Weighted clusters for the spin-1/2 ring-exchange model on the stacked Cairo pentagonal lattice, J = (1, 0.5, 0.4, 0.3), K = 0.05

Spins 1/2 sit on the infinite stacked Cairo pentagonal lattice (identical layers directly above each other). Its 3D cell has six sites (A1, A2, B1 to B4), and B2(0,−1,0) is B2 shifted by (0,−1,0) cells. Each cell's 16 bonds form four symmetry classes:
class 1, J₁ = 1: A1–B1, A1–B2(0,−1,0), A1–B3, A1–B4, A2–B1(1,0,0), A2–B2, A2–B3, A2–B4(1,1,0) (in a layer, making sheets)
class 2, J₂ = 0.5: B1–B2, B3–B4(1,0,0) (in a layer, making dimers)
class 3, J₃ = 0.4: A1–A1(0,0,1), A2–A2(0,0,1) (between layers, making chains)
class 4, J₄ = 0.3: B1–B1(0,0,1), B2–B2(0,0,1), B3–B3(0,0,1), B4–B4(0,0,1) (between layers, making chains)
H = Σ J Sᵢ·Sⱼ + K Σ R counts each bond once, with K = 0.05 and ħ = 1. Each cell has a term R on the rings B1–B1(0,0,1)–B2(0,0,1)–B2 and B3–B3(0,0,1)–B4(1,0,1)–B4(1,0,0). It is the cyclic permutation of the four spins plus its inverse. Bound the ground-state energy per site, e.

Bounds are rounded outwards (lower ones down, upper ones up). Unless stated otherwise, gaps and percentages come from the printed numbers.

Let c₁, c₂, c₃, c₄ be the means of ⟨S·S⟩ over each class and r that of ⟨R⟩ over the rings. Then e = (4/3)c₁ + (1/6)c₂ + (2/15)c₃ + 0.2 c₄ + (1/60)r. One bond has S·S = −3/4, 1/4 at total spin 0, 1, with levels −0.75, 0.25 in class 1; −0.375, 0.125 in class 2; −0.3, 0.1 in class 3; −0.225, 0.075 in class 4. R lies between −2 and 2. Term by term, e ≥ −(4/3) × 0.75 − (1/3) × 0.375 − (1/3) × 0.3 − (2/3) × 0.225 − (1/3) × 0.1 > −1.4084.

Any state bounds e from above. These repeat a unit along the given cell vectors, perhaps with commuting or disjoint gates on top, so that interval arithmetic can evaluate them on the infinite lattice.
optimized unit | repeated by | e ≤
twelve unentangled spins | (1,0,0) (0,1,0) (0,0,2) | −0.375 + 10⁻⁶
two 12-site clusters | (1,1,0) (1,−1,0) (0,0,2) | −0.4683
two 12-site clusters joined by three 4-site and four 3-site gates | (1,0,2) (1,0,−2) (0,1,2) | −0.4965

For Anderson's cluster bound, spread one cell's total couplings, 8 for c₁, 1 for c₂, 0.8 for c₃, 1.2 for c₄ and 0.1 for r, over the matching terms in a cluster, to make an operator W. Averaged over its symmetry copies, ⟨W⟩ = 6e in the ground state, so e ≥ λ/6 for its lowest eigenvalue λ. The weights can be tuned, and other terms added with weights that cancel over equivalent places, since neither changes that average. These are five of 33 clusters tried with tuned weights, each the best trade-off of bound and simplicity in its size range, except III, picked as a weaker contrast:
I, a class-4 bond with six of its eight neighbours: B1, B1(0,0,1), B2, B2(0,0,1), A1, A1(0,0,1), A2(−1,0,0), A2(−1,0,1)
II, a class-4 bond with four of its eight neighbours and four further sites: B1, B1(0,0,1), A1, A1(0,0,1), A2(−1,0,0), A2(−1,0,1), B4, B3(−1,0,0), B4(0,0,1), B3(−1,0,1)
III, a square with eight of its twelve neighbours: B1, B2, B2(0,0,1), B1(0,0,1), A1, A2, A1(0,1,0), A1(0,0,1), A2(−1,0,0), A2(0,0,1), A1(0,1,1), A2(−1,0,1)
IV, a class-1 bond with eight of its nine neighbours and three further sites: A1, B1, B2, B3, B4, A1(0,0,1), A1(0,0,−1), B1(0,0,1), B1(0,0,−1), A2(−1,0,0), B3(−1,0,0), B2(0,0,1), B2(0,0,−1)
V, B1 with its five neighbours and ten further sites: B1, B2, B1(0,0,1), B1(0,0,−1), A1, A2(−1,0,0), B2(0,0,1), B2(0,0,−1), B4, B3(−1,0,0), B3, B4(0,1,0), A1(0,0,1), A1(0,0,−1), A2(−1,0,1), A2(−1,0,−1)

The table has certified lower bounds on e, with the number of free weights in brackets. The gap is from a row's best bound to the best trial state's energy, relative to 0.5007, that state's depth below the infinite-temperature energy 1/240.
cluster | sites | bonds by class | equal weights | tuned weights | added pair terms | added four-site terms | gap | seconds
I | 8 | 4+2+2+2 | −0.8131 | −0.7565 (1) | none free | none free | 52% | 0.2
II | 10 | 8+2+2+3 | −0.6995 | −0.6575 (2) | −0.6566 (3) | −0.6559 (6) | 32% | 0.3
III | 12 | 8+2+4+2 | −0.7533 | none free | −0.6783 (2) | −0.6611 (5) | 33% | 0.5
IV | 13 | 7+4+2+4 | −0.7733 | −0.6314 (8) | −0.5944 (29) | not run | 20% | 3
V | 16 | 10+4+4+4 | −0.6830 | −0.6147 (6) | −0.5800 (20) | not run | 17% | 24
On V, tuned weights close 37% of the gap from −0.6830 and added pair terms 19%. The 10 sites of II beat the 12 of III by 0.0052.

Number the sites of V from 1 to 16. Each row's terms share its weight evenly.
for | terms | equal weight | mean in a ground state of that W | tuned weight
c₁ | 1–5, 1–6 | 1.6 | −0.318 | 3.81
c₁ | 3–13, 3–15, 4–14, 4–16 | 3.2 | −0.484 | 0.46
c₁ | 5–9, 6–10 | 1.6 | −0.457 | 2.34
c₁ | 5–11, 6–12 | 1.6 | −0.430 | 1.39
c₂ | 1–2 | 0.25 | −0.220 | 0.29
c₂ | 3–7, 4–8 | 0.5 | −0.172 | 0.12
c₂ | 9–10 | 0.25 | 0.168 | 0.59
c₃ | 5–13, 5–14, 6–15, 6–16 | 0.8 | −0.158 | 0.8
c₄ | 1–3, 1–4 | 0.6 | −0.167 | 1.13
c₄ | 2–7, 2–8 | 0.6 | −0.464 | 0.07
r | 1–3–7–2, 4–1–2–8 | 0.1 | −0.174 | 0.1
Equal weights let c₁ be −0.484 on 3–13 but −0.318 on the equivalent 1–5. Tuning gives these two terms the weights 0.12 and 1.9, and both means become −0.369 in a mixture of the tuned W's lowest states. For total Sᶻ = 1, 2, 3, 4, 5, W's lowest levels are −3.6883, −3.6883, −3.6883, −3.5970, −3.2484, and no other sector goes below the least of them. With these rounded weights, interval Cholesky factorization proves W ≥ −3.6883, so e ≥ −0.6148. The table's −0.6147 comes from a separate certificate, with the weights tuned to seven decimals.

That optimum still tells apart operators that the lattice makes equivalent. Added terms equalize the sets (a), (b) and (c) in turn, each the best of up to four tried, using six of the 14 further free weights.
set | added terms | mean just before its turn | weight
(a) | S·S on 1–9, 1–10 | 0.116 | −0.354
(a) | S·S on 1–11, 1–12 | 0.175 | 0.717
(a) | S·S on 2–11, 2–12 | −0.232 | −0.363
(b) | S·S on 2–13, 2–14, 2–15, 2–16 | 0.012 | −0.026
(b) | S·S on 5–7, 5–8, 6–7, 6–8 | −0.031 | −0.254
(b) | S·S on 9–15, 9–16, 10–13, 10–14 | 0.114 | 0.28
(c) | S·S on 2–5, 2–6 | −0.048 | 0.374
(c) | S·S on 5–10, 6–9 | −0.087 | −0.456
(c) | S·S on 7–13, 7–15, 8–14, 8–16 | −0.005 | 0.082
The eleven earlier weights are now 3.849, 0.609, 1.699, 1.843, 0.647, 0.232, 0.121, 0.8, 1.136, 0.064, 0.1. With this rounding, W ≥ −3.5073, so e ≥ −0.5846, a gain of 0.0302. With unrounded weights, the three steps bring 81%, 13% and 6% of the gain. The table's −0.5800 comes from a separate certificate, with all 20 free weights tuned to seven decimals.

The best lower bound is the table's entry for V with added pair terms, whose certificate isn't printed. So −0.5800 ≤ e ≤ −0.4965, which is 0.1215 to 0.2050 below the unentangled state's −0.375. Diagonalizing 18 sites with periods (1,0,0) (0,1,0) (0,0,3) gives an uncertified −0.4932, which the upper bound rules out for the infinite lattice.
uncertified mean | optimum of cluster V | best trial state | difference × coefficient in e
c₁ | −0.3729 | −0.3524 | 0.0273
c₂ | −0.0313 | 0.1887 | 0.0367
c₃ | −0.1610 | −0.1425 | 0.0025
c₄ | −0.2525 | −0.1962 | 0.0113
r | −0.3343 | 0.0005 | 0.0056
The last column adds up to 0.0834, which differs from cluster V's gap of 0.0835 owing to rounding.

Retuning cluster IV, without added terms, at other values of K gives these bounds, beside some of its uncertified means:
K | e ≥ | r
−0.55 | −0.7844 | 1.42
−0.35 | −0.7034 | 1.02
−0.15 | −0.6482 | 0.58
0.25 | −0.6726 | −0.96
0.45 | −0.7460 | −1.20
0.85 | −0.9241 | −1.45
Used as a trial state at another K, the original ground state has energy e + ((1/3)r)(K − 0.05), which can't be below that row's bound. Since e ≤ −0.4965, K = 0.85 gives r ≥ (−0.9241 + 0.4965)/(4/15) ≥ −1.604 and K = −0.55 gives r ≤ (−0.7844 + 0.4965)/(−0.2) ≤ 1.440.